Casimir inequalities for a spin-(1, 1, ½, 1, 1) Heisenberg strip with five sites, one triangle and two pendant spins per cell

Each cell n ∈ ℤ has spins aₙ, bₙ, cₙ, dₙ and fₙ of lengths 1, 1, ½, 1 and 1 (ħ = 1), and

H = Σₙ [aₙ·bₙ + dₙ·fₙ − bₙ·cₙ − cₙ·dₙ + bₙ·dₙ − dₙ·bₙ₊₁].

Bound the ground-state energy per cell, e, in exact rationals by adding angular momenta.

Bounds and percentage ranges are rounded outwards (lower ends down, upper ends up), but a fraction's decimal after ≈ is rounded to the nearest. The gap and percentages come from the printed bounds.

Averaged over n, let x = ⟨aₙ·bₙ + dₙ·fₙ⟩/2, y = ⟨bₙ·cₙ + cₙ·dₙ⟩/2, z = ⟨bₙ·dₙ⟩ and u = ⟨dₙ·bₙ₊₁⟩, so that e = 2x − 2y + z − u. A block here is two groups of spins, with one coupling inside each and one between them. The pairs in a group of total length A add up to [A(A + 1) − Σs(s + 1)]/2, and groups of lengths A ≥ B have a scalar product in [−B(A + 1), AB]. A block's lowest level, averaged over its images under the lattice's symmetries, is a linear inequality on the means, and a linear program combines these.

Single bonds give x ≥ −2, y ≤ 1/2, z ≥ −2 and u ≤ 1, so e ≥ −4 − 1 − 2 − 1 = −8.

Blocks of three spins:
- b₁·(a₁ + d₁) ≥ −1×(2 + 1), so x + z ≥ −3 (the last optimum had −4).
- With b₁ + d₁ of length 0, 1 or 2, −2 c₁·(b₁ + d₁) + b₁·d₁ is at least 0 − 2 = −2, −1 − 1 = −2 or −2 + 1 = −1, so −4y + z ≥ −2 (was −4).
Then e = (3/2)x + (1/2)(x + z) + (1/2)(−4y + z) − u ≥ −3 − 3/2 − 1 − 1 = −13/2 = −6.5. An optimal point is x = −2, y = 1/4, z = −1, u = 1. Such blocks of four, five or six gain nothing in x, y, z and u alone.

Bring in the uncoupled p = ⟨aₙ·cₙ + cₙ·fₙ⟩/2 and q = ⟨aₙ·dₙ + bₙ·fₙ⟩/2, which must cancel in the end:
- With a₁ + b₁ of length 0, 1 or 2, −2 c₁·(a₁ + b₁) + a₁·b₁ is at least 0 − 2 = −2, −1 − 1 = −2 or −2 + 1 = −1, so x − 2y − 2p ≥ −2.
- With a₁ + b₁ of length 0, 1 or 2, d₁·(a₁ + b₁) + 2 a₁·b₁ is at least 0 − 4 = −4, −2 − 2 = −4 or −3 + 2 = −1, so 2x + z + q ≥ −4.
- With a₁ + c₁ of length ½ or 3/2, −3 d₁·(a₁ + c₁) + 2 a₁·c₁ is at least −3/2 − 2 = −7/2 or −9/2 + 1 = −7/2, so −3y + 2p − 3q ≥ −7/2.
Then e = (2/7)(x − 2y − 2p) + (6/7)(2x + z + q) + (1/7)(−4y + z) + (2/7)(−3y + 2p − 3q) − u ≥ −4/7 − 24/7 − 2/7 − 1 − 1 = −44/7 ≈ −6.2857. An optimal point is x = −53/28, y = 1/4, z = −1, u = 1, p = −11/56, q = 11/14.

All two-group blocks of up to six among seven consecutive spins (ordered a₁, b₁, c₁, d₁, f₁, a₂, …), with 18 unknowns, give e ≥ −119/19 ≈ −6.2632 from 7 inequalities, a separate certificate that is not printed. The uncoupled p and q were picked with hindsight, by trying subsets of the means in this program's certificate.

From above, take products of blocks in which two groups at full length are coupled to their least total spin. The projection theorem gives the moments, and a bond between blocks has their product. Periods of 1 and 2 cells were searched.
- Single spins, repeated every two cells: point a₁, d₁, b₂, c₂, f₂ up and b₁, c₁, f₁, a₂, d₂ down. Then x = −1, y = (2×1/2 − 2×1/2)/4 = 0, z = −1 and u = 1, so e ≤ −4.
- Pairs: nothing lower was found.
- Up to five spins, repeated every cell: couple a₁ + d₁ (spin 2) with b₁ + f₁ (spin 2) to a singlet, so that, for example, ⟨a₁·b₁⟩ = −3/2; point c₁ up. Then x = −3/2, y = 0, z = −3/2 and u = 0, so e ≤ −9/2 = −4.5.

Numerically, locally translation-invariant density matrices on 8 spins certify e ≥ −5.378 (3 s for the best cluster tried), and a matrix-product state of bond dimension 32 certifies e ≤ −5.278 (1 s). The gap between the rational bounds −119/19 (from all two-group blocks) and −9/2 is 1.76, about 33% of |e| ≈ 5.278. By the numerical bounds, the rational lower bound's own error is 50 to 56% of that gap.

The matrix-product state has x = −1.6598, y = 0.1672, z = −0.8870, u = 0.7373, p = −0.1960 and q = 0.7199 (uncertified). Its excess over −44/7 is the sum of each inequality's slack times its multiplier:

inequality | slack | multiplier | product
x − 2y − 2p ≥ −2 | 0.3978 | 2/7 | 0.1137
2x + z + q ≥ −4 | 0.5133 | 6/7 | 0.4400
−4y + z ≥ −2 | 0.4442 | 1/7 | 0.0635
−3y + 2p − 3q ≥ −7/2 | 0.4467 | 2/7 | 0.1276
u ≤ 1 | 0.2627 | 1 | 0.2627

These products, from the rounded means, add up to 1.0075.